When does a Dirac level dive? Critical couplings of a uniform ball of charge in two dimensions

In the continuum in two dimensions (ħ = c = 1, unit mass), the radial Dirac equations are G′ + κG/r = (1 + E − V)F and F′ − κF/r = (1 − E + V)G. Here V = −ζf, with f = (3 − r²/0.09)/0.6 for r < 0.3 and 1/r beyond. For κ = −1/2, 1/2 and −3/2, bound the ζ at which the lowest level reaches the lower continuum, E = −1. Errors are relative to that ζ.

Bounds are rounded outwards (lower ones down, upper ones up). Errors come from the printed numbers.

At E = −1, eliminating F leaves the form ∫[(G′ + κG/r)²/(ζf) + (2 − ζf)G²] dr, which is positive until the level dives. Completing the square with any y(r) gives ζ ≥ inf L, where L = (2 + y′ − 2κy/r)/((1 + y²)f). Setting the form to zero for a trial G, with averages in G², gives ζ ≤ (1 + √(1 + PK))/P, with P = ⟨f⟩ and K = ⟨(G′/G + κ/r)²/f⟩. From a simple start, and with coefficients from convex optimization, each step adds the term that does best and can be rounded and proved in interval arithmetic, with near ties going to the shorter formula. A few of the others, picked by rank, are compared with it, using unrounded and uncertified optima. The tables give L at a few radii, the lower bound's error, and the time to round and prove it. Errors are measured from the middle of a validated node count's interval.

Take κ = −1/2.
1. With y = 0.6, L = (2 + 0.6/r)/(1.36f) ≥ 0.84, tightest at r ≈ 0.24.
2. Adding r/(1 + r²) removes 87% of the error. That gain would be 98% as large with r/√(1 + r²) and 51% with 1/(0.2 + r). The constant drops out. With y = 2.5r/(1 + r²), y′ + y/r = 5/(1 + r²)² and L ≥ 1.241, tightest at r ≈ 0.25 and 0.81.
A node count gives 1.3026 < ζ < 1.3027.
step | L(0.03) | L(0.13) | L(0.29) | L(0.62) | L(2) | error | time
1 | 3.25 | 1.04 | 0.87 | 1.35 | 3.38 | 36% | 10 ms
2 | 1.395 | 1.323 | 1.255 | 1.268 | 2.200 | 4.7% | 40 ms
G = √r e^(−2.4r) has P ≈ 2.96539 and K = ⟨2.4²/f⟩ ≈ 2.54516, so ζ ≤ 1.324 (1.6%).

Take κ = 1/2.
1. With y = −0.6, L = (2 + 0.6/r)/(1.36f) ≥ 0.84, tightest at r ≈ 0.24.
2. Adding 1/(0.05 + r) removes 93% of the error. That gain would be 99% as large with 1/√r. With y = 0.71 − 0.404/(0.05 + r), y′ − y/r = −0.71/r + 8.08(1 + 40r)/(r(1 + 20r)²) and L ≥ 1.67, tightest at r ≈ 0.12 and 0.62.
3. Adding r e^(−2r) removes 45% of the error. That gain would be 66% as large with r/(0.25 + r²). With y = 1.2 − 0.458/(0.05 + r) − 1.86r e^(−2r), y′ − y/r = −1.2/r + 9.16(1 + 40r)/(r(1 + 20r)²) + 3.72r e^(−2r) and L ≥ 1.7, tightest at r ≈ 0.095 and 0.26.
A node count gives 1.73630 < ζ < 1.73631.
step | L(0.03) | L(0.13) | L(0.29) | L(0.62) | L(2) | error | time
1 | 3.25 | 1.04 | 0.87 | 1.35 | 3.38 | 52% | 10 ms
2 | 2.122 | 1.671 | 1.689 | 1.672 | 2.913 | 3.8% | 90 ms
3 | 2.052 | 1.713 | 1.710 | 1.713 | 1.925 | 2.1% | 0.2 s
G = r^(3/2) e^(−3.8r) has P ≈ 2.32102 and K = ⟨(2/r − 3.8)²/f⟩ ≈ 3.72638, so ζ ≤ 1.770 (1.9%). G = r⁴ e^(−17r^(1/3)) has P ≈ 2.31083 and K = ⟨(4.5/r − 17/(3r^(2/3)))²/f⟩ ≈ 3.55169, so ζ ≤ 1.7459 (0.55%).

Take κ = −3/2.
1. With y = 0.8, L = (2 + 2.4/r)/(1.64f) ≥ 1.81, tightest at r ≈ 0.28.
2. Adding r/√(0.25 + r²) removes 83% of the error. That gain would be 99.8% as large with r/(1 + r²). The constant drops out. With y = 1.53r/√(0.25 + r²), y′ + 3y/r = 12.24(1 + 3r²)/(1 + 4r²)^(3/2) and L ≥ 2.177, tightest at r ≈ 0.28 and 0.72.
3. Adding r/(0.04 + r²) removes 39% of the error. That gain would be 93% as large with r/√(0.04 + r²). With y = 1.57r/√(0.25 + r²) − 0.035r/(0.04 + r²), y′ + 3y/r = 12.56(1 + 3r²)/(1 + 4r²)^(3/2) − 1.75(2 + 25r²)/(1 + 25r²)² and L ≥ 2.206, tightest at r ≈ 0.27 and 0.79.
A node count gives 2.25185 < ζ < 2.25186.
step | L(0.09) | L(0.2) | L(0.36) | L(0.65) | L(1) | error | time
1 | 3.60 | 2.00 | 1.90 | 2.26 | 2.68 | 20% | 20 ms
2 | 2.680 | 2.302 | 2.218 | 2.181 | 2.221 | 3.3% | 60 ms
3 | 2.288 | 2.252 | 2.275 | 2.219 | 2.232 | 2.0% | 0.1 s
G = r^(3/2) e^(−4.7r) has P ≈ 2.73835 and K = ⟨4.7²/f⟩ ≈ 9.64101, so ζ ≤ 2.277 (1.1%). G = r⁴ e^(−18r^(1/3)) has P ≈ 2.63586 and K = ⟨(2.5/r − 6/r^(2/3))²/f⟩ ≈ 8.93813, so ζ ≤ 2.2596 (0.34%).

The local and trial bounds alone prove that κ = −1/2 dives before κ = 1/2, and prove that κ = 1/2 dives before κ = −3/2.